A nonomino in the magnetic field B = 2

· · · ■ ·
· ■ ■ ■ ■
■ ■ ■ ■ ·

These unit squares have the origin at the picture's lower left corner. Bound the lowest eigenvalue λ₁ of the continuum (−i∇ − A)², with curl A = B and hard walls.

Bounds, including that on |A|, are rounded outwards (lower ones down, upper ones up). Percentages come from the printed bounds.

The flux is 2×9/2π = 2.86 quanta. Take A = B(0.1x − 0.6y + 0.4, 0.4x − 0.1y − 0.9).

hull corner | A/B | squared
(0, 0) | (0.4, −0.9) | 0.97
(4, 0) | (0.8, 0.7) | 1.13
(5, 1) | (0.3, 1) | 1.09
(5, 2) | (−0.3, 0.9) | 0.9
(4, 3) | (−1, 0.4) | 1.16
(3, 3) | (−1.1, 0) | 1.21
(1, 2) | (−0.7, −0.7) | 0.98
(0, 1) | (−0.2, −1) | 1.04

So |A| ≤ 1.1B, and by the triangle inequality no √λₙ moves faster than 1.1 per unit of B. If the bound so carried for level n exceeds Ritz value n − 1, Lehmann–Goerisch restores tight lower bounds below n. Each step thus spends at least one level. At B = 0, where Lehmann–Goerisch starts the chain from Liu's bound on a higher level, 3.3179 ≤ λ₁ ≤ 3.3182. Each row carries one bound to the next field, checks it against the Ritz value below it, and encloses λ₁ there.

at the old B | new B | carried bound | Ritz | λ₁
λ₁₈ ≥ 35.89 | 0.14 | (√35.89 − 0.154)² ≥ 34.06 | λ₁₇ ≤ 33.68 | 3.319 to 3.321
λ₁₇ ≥ 33.42 | 0.4 | (√33.42 − 0.286)² ≥ 30.19 | λ₁₆ ≤ 29.79 | 3.333 to 3.334
λ₁₅ ≥ 29.24 | 0.46 | (√29.24 − 0.066)² ≥ 28.53 | λ₁₄ ≤ 28.19 | 3.337 to 3.339
λ₁₄ ≥ 27.90 | 0.68 | (√27.90 − 0.242)² ≥ 25.40 | λ₁₃ ≤ 25.17 | 3.361 to 3.363
λ₁₃ ≥ 24.94 | 0.76 | (√24.94 − 0.088)² ≥ 24.06 | λ₁₂ ≤ 23.82 | 3.372 to 3.373
λ₁₂ ≥ 23.64 | 0.82 | (√23.64 − 0.066)² ≥ 23.00 | λ₁₁ ≤ 22.77 | 3.381 to 3.382
λ₁₁ ≥ 22.60 | 0.98 | (√22.60 − 0.176)² ≥ 20.95 | λ₁₀ ≤ 20.75 | 3.408 to 3.410
λ₁₀ ≥ 20.69 | 1.2 | (√20.69 − 0.242)² ≥ 18.54 | λ₉ ≤ 18.34 | 3.453 to 3.455
λ₉ ≥ 18.29 | 1.34 | (√18.29 − 0.154)² ≥ 16.99 | λ₈ ≤ 16.75 | 3.487 to 3.488
λ₈ ≥ 16.72 | 1.54 | (√16.72 − 0.22)² ≥ 14.96 | λ₇ ≤ 14.82 | 3.540 to 3.542
λ₇ ≥ 14.71 | 1.68 | (√14.71 − 0.154)² ≥ 13.55 | λ₆ ≤ 13.46 | 3.582 to 3.584
λ₆ ≥ 13.37 | 1.74 | (√13.37 − 0.066)² ≥ 12.89 | λ₅ ≤ 12.76 | 3.601 to 3.603
λ₅ ≥ 12.64 | 1.96 | (√12.64 − 0.242)² ≥ 10.97 | λ₄ ≤ 10.83 | 3.676 to 3.678
λ₄ ≥ 10.77 | 2 | (√10.77 − 0.044)² ≥ 10.48 | λ₃ ≤ 8.614 | 3.69122 to 3.69163

After 14 steps with 1571 quintic functions (7.2 s), 3.69122 ≤ λ₁ ≤ 3.69163, a width of 0.11% of the magnetic shift, which is about 3.69163 − 3.3179 = 0.37373. Also 5.794 ≤ λ₂ ≤ 5.797 and 8.606 ≤ λ₃ ≤ 8.614. The Landau bound λ₁ ≥ B reaches 54% of λ₁, and the diamagnetic bound, which is the field-free 3.3179, reaches 90%. Uncertified, the field-free state has the position covariance C ≈ [0.372, 0.043; 0.043, 0.148], so its shift B² det C/tr C ≈ 0.409 in the best linear gauge is 1.09 times the true one.